Sums of squares for a spin-½ chain of period two with YXY, XX, X and Z terms

Each cell n ∈ ℤ has two spins ½, with Pauli matrices (Xₙ, Yₙ, Zₙ) and (X′ₙ, Y′ₙ, Z′ₙ), and

H = Σₙ [Y′ₙXₙ₊₁Y′ₙ₊₁ − XₙX′ₙ + 2 X′ₙ − Z′ₙ].

Bound the ground-state energy per cell, e, by writing H as a constant plus squares.

Bounds are rounded outwards (lower ones down, upper ones up), but values after ≈ are rounded to the nearest. Gaps come from the printed numbers.

Term by term, e ≥ −5. Anticommuting terms do better: (Y′₁X₂Y′₂ + 2X′₁ − Z′₁)² = 6, which leaves −X₁X′₁, so e ≥ −√6 − 1 ≥ −3.450.

A square A†A has a nonnegative mean, and a Pauli string's lies in [−1, 1]. Write ≃ for equality once summed over translates.
A = 3 + 2X′₁ − Z′₁ − X₁X′₁ + Y′₁X₂Y′₂ has A†A = 16 − 4X₁ + 12X′₁ − 6Z′₁ − 6X₁X′₁ + 6Y′₁X₂Y′₂.
The summand of H is then ≃ (1/6) A†A − 8/3 + (2/3) X₁, so e ≥ −8/3 − 2/3 = −10/3 ≈ −3.3333.

A better choice:
B = 10 + 9X′₁ − 3Z′₁ + 3Y′₁X₂Y′₂ has B†B = 199 + 180X′₁ − 60Z′₁ + 60Y′₁X₂Y′₂.
C = 10 − 3Z′₁ − 9X₁X′₁ + 3Y′₁X₂Y′₂ has C†C = 199 − 60Z′₁ − 180X₁X′₁ + 60Y′₁X₂Y′₂.
The summand of H is then ≃ (1/90) B†B + (1/180) C†C − 199/60, so e ≥ −199/60 ≈ −3.3167.

Matrix-product states of bond dimension χ give e ≤ −3.24183 (χ = 2) and −3.24184 (χ = 4 to 32). From its unrounded means, the best has ⟨B†B⟩ = 4.49 and ⟨C†C⟩ = 4.49. With their weights these contribute 0.0499 + 0.0249 = 0.0748, which up to rounding is its excess over −199/60. The best product state found has −3.16228, which puts the correlation energy at about 0.07956. Gaps to −3.24184 below are fractions of that.

A semidefinite program finds the best squares built from all strings, of limited length, in a window of sites (ordered 1, 1′, 2, …), with leftover terms of H bounded by their size:

most factors | most sites spanned | window | strings | e ≥ | gap | time
1 | 1 | 4 | 13 | −4.163 | 12× | 0.01 s
1 | 1 | 12 | 37 | −4.163 | 12× | 0.02 s
2 | 2 | 4 | 40 | −3.31663 | 94% | 0.02 s
2 | 2 | 10 | 112 | −3.2435 | 2.1% | 0.05 s
2 | 3 | 6 | 100 | −3.254 | 15% | 0.06 s
3 | 3 | 4 | 112 | −3.31663 | 94% | 0.04 s
3 | 3 | 6 | 208 | −3.254 | 15% | 0.1 s
2 | 3 | 10 | 184 | −3.24237 | 0.67% | 0.2 s
3 | 3 | 8 | 304 | −3.2443 | 3.1% | 0.5 s
3 | 3 | 12 | 496 | −3.24198 | 0.18% | 3 s
3 | 4 | 6 | 397 | −3.254 | 15% | 0.8 s
4 | 4 | 6 | 640 | −3.254 | 15% | 1 s

So −3.24198 ≤ e ≤ −3.24184. The lower bound comes from the row (3, 3, 12), by a separate certificate that is not printed.

uncertified mean | best row's optimum | trial state
Y′ₙXₙ₊₁Y′ₙ₊₁ | −0.161 | −0.160
XₙX′ₙ | 0.924 | 0.925
X′ₙ | −0.924 | −0.925
Z′ₙ | 0.308 | 0.308